Gap of an XYZ ferromagnet at its factorizing field on the cubic lattice

Spins ½ sit on the cubic lattice (each site has 6 neighbours). H sums a term h over the bonds: P + Q, where P projects on 2|↑↑⟩ − 3|↓↓⟩ and Q on the singlet. Bound the least nonzero level Δ in the limit of large tori.

All bounds are rounded outwards (lower ones down, upper ones up). The percentage width comes from the printed bounds.

In Pauli matrices, h = 1/2 − (25/52)XX′ − (1/52)YY′ − (5/52)(Z + Z′). The two uniform products of |↑⟩ ± (√6/3)|↓⟩ have zero energy, and overlap by 1/5 per site. This H also governs the second moments of a random circuit of Haar gates on sites of dimension 5.

Upper bounds. Call one ground state's spin 0 and the orthogonal spin 1. Then h gives 01 the energy 25/26 and 11 the energy 1/13, with amplitude −1/26 for 01 ↔ 10 and −√6/13 for 01 ↔ 11. Waves of a few flips become orthogonal to both ground states on large tori. One flip spread evenly over all sites costs 6 × 12/13 = 72/13. The normalized uniform waves of one flip and two on bonds have the matrix [[72/13,−6√2/13], [−6√2/13,126/13]], whose lowest level gives Δ ≤ 5.44. Bloch waves of all configurations within 1 move of one flip (4 per cell, 0.03 s) give 5.44, and 97.7% of the best one's weight is on single flips. Allowing up to 4 moves gains nothing in the first 3 digits.

Lower bounds come from H² ≥ γH. In H², products of disjoint bonds are ≥ 0, and adjacent ones obey {h,h′} ≥ −c(h + h′), with c set by the worse parity sector of three spins:
on ↑↑↑, ↓↓↑, ↓↑↓, ↑↓↓: h + h′ = [[16,−12,0,−12], [−12,31,−13,0], [0,−13,26,−13], [−12,0,−13,31]]/26, {h,h′} = [[128,−252,312,−252], [−252,468,−403,313], [312,−403,338,−403], [−252,313,−403,468]]/676, c = 5/26
Also h² = h. So each bond is left with γ = 1 − 10 × 5/26 ≈ −0.92, which proves nothing.

Knabe's argument squares the star of bonds at each site, which counts each adjacent pair once and each h² twice. The star of 6 has gap ≥ 0.947. Then each bond is left with γ = 0.947 + 0.947 − 1, and Δ ≥ 0.894.
The squares of bonds have gap (26 − 5√2)/13 ≥ 1.456. Square each instead, correct the count of h², and pay c for the adjacent pairs left over. Then each bond is left with γ = 4 × 1.456 − 3 − 2 × 5/26, and Δ ≥ 2.43.

A semidefinite program instead splits H² − γH, sharing out its nearby products and each P and Q among clusters so that every cluster's operator is ≥ 0:
clusters added | shapes so far | unknown weights | Δ ≥ | seconds
three connected sites | 2 | 4 | fails (≈ −0.92) | 0.02
a site with its neighbours and all their mutual bonds | 3 | 8 | 0.895 | 0.1
loops of 4 sites | 4 | 12 | 2.86 | 0.1
all connected sets of 4 | 10 | 48 | 2.86 | 0.2
all connected sets of 5 | 33 | 297 | 3.53 | 0.9
two loops with a common bond, up to 7 sites | 35 | 325 | 5.22 | 1
Without the products of disjoint bonds, the last row would give 0.895.

So 5.22 ≤ Δ ≤ 5.44, a width of 4.0% of the upper bound.